A ground-state bootstrap for a spin-½ chain with YY, X and Z terms

Each site n ∈ ℤ has a spin ½, with Pauli matrices Xₙ, Yₙ, Zₙ, and

H = Σₙ [−YₙYₙ₊₁ − 0.5 Xₙ + 1.5 Zₙ].

Without a trial state, bound ⟨Xₙ⟩ and the energy per site, e, in every translation-invariant ground state.

Bounds are rounded outwards (lower ones down, upper ones up). Widths and percentages come from the printed bounds.

A ground state is stationary and no local operator A can lower its energy, so ⟨[H, A]⟩ = 0 and ⟨A†[H, A]⟩ ≥ 0. Here

[H, Xₙ] = 2i(1.5Yₙ + Yₙ₋₁Zₙ + ZₙYₙ₊₁),
[H, Yₙ] = 2i(−1.5Xₙ − 0.5Zₙ),
[H, Zₙ] = 2i(0.5Yₙ − Yₙ₋₁Xₙ − XₙYₙ₊₁).

A semidefinite program over locally translation-invariant density matrices on three spins gives only ⟨Xₙ⟩ ≥ −1. Each line adds one equation, or the real part of one inequality, rescaled and with its strings translated to the origin. It was picked for its gain and brevity, from up to 12 violated ones tried at that step. Its value at the previous optimum and the program's new bound follow. Any last steps that gained almost nothing are left out.
- A = Y₁: ⟨3X₁ + Z₁⟩ = 0 (was −3.00), and now ⟨Xₙ⟩ ≥ −0.317.
- A = X₁Y₂ − 2iY₁Y₂: ⟨9X₁ − 30Z₁ + 4Y₁Y₂ + 4Z₁X₂ − 12Z₁Z₂⟩ ≥ 12 (was −43.31), and now ⟨Xₙ⟩ ≥ −0.010.
- A = X₁ − 2iY₁ − X₁Z₂: ⟨5X₁ − 6Z₁ + 8Y₁Y₂ + 6Z₁Z₂ − 4Y₁Y₂Z₃⟩ ≥ 12 (was −3.08), and now ⟨Xₙ⟩ ≥ 0.104.
- A = X₁ − 2iY₁: ⟨4X₁ − 15Z₁ + 4Y₁Y₂⟩ ≥ 12 (was 8.54), and now ⟨Xₙ⟩ ≥ 0.184.

Starting afresh from ⟨Xₙ⟩ ≤ 1:
- A = Y₁: ⟨3X₁ + Z₁⟩ = 0 (was 3.00), and now ⟨Xₙ⟩ ≤ 0.317.
- A = X₁Y₂: ⟨2Z₁ − 3X₁X₂ − X₁Z₂ + 3Y₁Y₂ + 2Y₁Z₂Y₃⟩ = 0 (was −1.90), and now ⟨Xₙ⟩ ≤ 0.301.

Starting afresh from e ≤ 1.784:
- A = Z₁ + 2iX₁Y₂ + Y₁Y₂: ⟨7X₁ − 32Z₁ − 3X₁X₂ − X₁Z₂ + 23Y₁Y₂ + 4Z₁X₂ − 12Z₁Z₂ − 8Y₁Y₃ − 2Y₁Z₂Y₃⟩ ≥ 20 (was −52.92), and now e ≤ −0.388.
- A = X₂ − 2iY₂ − Z₁X₂: ⟨5X₁ − 6Z₁ + 8Y₁Y₂ + 6Z₁Z₂ − 4Z₁Y₂Y₃⟩ ≥ 12 (was −0.74), and now e ≤ −1.079.
- A = Z₁ + 2X₁X₂ − 2iY₁X₂: ⟨X₁ − 44Z₁ + 6X₁X₂ + 30Y₁Y₂ − 2Z₁X₂ − 16Z₁Z₂ − 4Y₁Z₂Y₃ + 16Z₁Y₂Y₃⟩ ≥ 24 (was 3.41), and now e ≤ −1.262.

The state may be averaged over complex conjugation and over the Pauli strings that commute with H, which settles many equations. With the remaining ones that fit the window (for single strings A within it), and the inequalities of all A on k adjacent spins, the bounds are as follows. Widths are those of e, relative to the estimate |e| ≈ 1.74367 from the trial state below.

spins | k | equations | ⟨Xₙ⟩ | e | width / |e| | time
3 | 2 | 6 | 0.236 to 0.301 | −1.784 to −1.657 | 7.3% | 0.06 s
4 | 3 | 28 | 0.273 to 0.292 | −1.760 to −1.725 | 2.0% | 0.4 s
5 | 3 | 120 | 0.2768 to 0.288 | −1.7508 to −1.736 | 0.85% | 2 s
6 | 3 | 496 | 0.2784 to 0.2851 | −1.7471 to −1.7401 | 0.40% | 54 s

A matrix-product state of bond dimension 16 has ⟨Xₙ⟩ = 0.2817 and proves e ≤ −1.74367. On five spins:

conditions | ⟨Xₙ⟩
equations only | −0.288 to 0.288
equations, k = 1 | 0.231 to 0.288
equations, k = 2 | 0.251 to 0.288
equations, k = 3 | 0.2768 to 0.288
e ≤ −1.74367 only | 0.190 to 0.362
equations, k = 3, e ≤ −1.74367 | 0.2768 to 0.2827

The interval from commutators, of width 0.0112, is 15 times narrower than the one from the trial energy, of width 0.172. On five spins positivity alone gives e ≥ −1.7508, and commutators add nothing to these digits. Without a trial state, the best bounds are 0.2784 ≤ ⟨Xₙ⟩ ≤ 0.2851 and −1.7471 ≤ e ≤ −1.7401. They come from the first table's row for six spins. The programs' certificates are not printed.